Bounds on the magnetization curve of the spin-1/2 Heisenberg antiferromagnet on the kagome lattice with bonds across the hexagons, J = (3/4, 1)

Spins 1/2 sit on the infinite kagome lattice with bonds across the hexagons. Its 2D cell has three sites (A1 to A3), and A2(0,1) is A2 shifted by (0,1) cells. Each cell's nine bonds form two symmetry classes:
class 1, J₁ = 3/4: A1–A2, A1–A2(0,1), A1–A3, A1–A3(−1,1), A2–A3, A2–A3(−1,0) (making a connected net)
class 2, J₂ = 1: A1–A1(1,0), A2–A2(1,−1), A3–A3(0,1) (diameters of the hexagons, making chains)
H = Σ J Sᵢ·Sⱼ − h Σ Sᶻᵢ counts each bond once, with ħ = 1. Bound the ground-state energy per site e at every h ≥ 0, and the field h* at which all spins become polarized.

Decimal bounds and ranges are rounded outwards (lower ends down, upper ends up). Gaps and the trial energy's size come from the rounded bounds.

Let c₁, c₂ be the mean of ⟨S·S⟩ over each class, and m that of ⟨Sᶻ⟩. Then e = (3/2)c₁ + c₂ − hm. A piece with total spin T has Tᶻ ≤ T, so any rising line under its levels, plotted against T, is an operator inequality in Tᶻ. Averaged over the piece's symmetry copies, it holds for these means in any state. S₁, S₂, … are a piece's spins as listed, and a sum of spins shares its letter with its quantum number.

The bond A1–A2 has levels −3/4, 1/4 at T = 0, 1, so c₁ ≥ max[−3/4, 2m − 3/4].
The bond A1–A1(1,0) likewise gives c₂ ≥ max[−3/4, 2m − 3/4].
(a) On the triangle {A1, A2, A3}, T = S₁+S₂+S₃ gives S₁·S₂ + S₁·S₃ + S₂·S₃ = (1/2)T(T+1) − 9/8. Its lowest level for each T is −3/4, 3/4 at T = 1/2, 3/2, and Tᶻ averages to 3m. So
  3c₁ ≥ max[−3/4, (9/2)m − 3/2].
(b) On the 5-site piece {A1, A1(1,0), A1(−1,0), A2, A3}, K = S₄+S₅, L = S₂+S₃+K and T = S₁+L give 2S₁·L + S₄·S₅ = T(T+1) − L(L+1) + (1/2)K(K+1) − 3/2. Its lowest level for each T is −11/4, −11/4, 9/4 at T = 1/2, 3/2, 5/2, and Tᶻ averages to 5m. So
  5c₁ + 4c₂ ≥ max[−11/4, 25m − 41/4].

Minimizing e under these, with c₁ ≤ 1/4, c₂ ≤ 1/4 and |m| ≤ 1/2, gives a broken line:
h | optimal c₁, c₂ | optimal m | e ≥
0 to 3/8 | −1/4, −3/8 | 1/6 | −3/4 − (1/6)h
3/8 to 17/4 | −29/124, −49/124 | 11/62 | −185/248 − (11/62)h
above 17/4 | 1/4, 1/4 | 1/2 | 5/8 − (1/2)h
As e is concave in h, and its slope is at least −1/2, only the corners need proof, each by a positive combination of the inequalities:
  h = 0: e = (1/4)c₁ + (1/4)(5c₁ + 4c₂) ≥ −1/16 − 11/16 = −3/4
  h = 3/8: e = (1/8)(2c₁ − 3m) + (1/4)(5c₁ + 4c₂) ≥ −1/8 − 11/16 = −13/16
  h = 17/4: e = (c₂ − 2m) + (3/4)(2c₁ − 3m) ≥ −3/4 − 3/4 = −3/2

Trial states give upper bounds. In the cone state the spins have azimuth 0° at A1, 120° at A2, 240° at A3, advancing by 240° and 120° per cell along the axes, and one polar angle θ. So e ≤ −(5/16) sin²θ + (5/8) cos²θ − (1/2)h cos θ, which is least at cos θ = (4/15)h, up to 1.
State 1 has all spins up: c₁ = 1/4, c₂ = 1/4 and m = 1/2, so e ≤ 5/8 − (1/2)h.

The pieces are added one at a time below. Gaps are relative to 0.312, the size of the trial energy at h = 0. The last column is what the inequalities allow once e is at most the trial energy, before that is rounded.
h | e ≥ from bonds | with (a) | with (b) | e ≤ | gap | m over its saturated value
0 | −1.875 | −1.125 | −0.750 | −0.312 (cone) | 140% | ≤ 0.56
1 | −1.875 | −1.125 | −0.924 | −0.379 (cone) | 175% | ≤ 0.69
2 | −1.875 | −1.125 | −1.101 | −0.579 (cone) | 167% | ≤ 0.82
3 | −1.875 | −1.292 | −1.279 | −0.912 (cone) | 118% | 0.10 to 0.94
4 | −1.875 | −1.459 | −1.456 | −1.375 (state 1) | 26% | 0.31 to 1.00

Above h = 17/4 the lower bound equals the polarized state's energy, so h* ≤ 17/4 = 4.25. The cone is lower than that state up to h = 15/4. Small tilts εu, with u = 1, −1, 0 on A1, A2, A3 and reversed with each step along the first axis, do better. As Σ(uᵢ − uⱼ)² is 12 and 8 by class, they change a cell's energy by ε²/2 times hΣSᵢuᵢ² − ΣJSᵢSⱼ(uᵢ − uⱼ)² = h − 17/4, which is negative for h < 17/4. So h* = 17/4 exactly.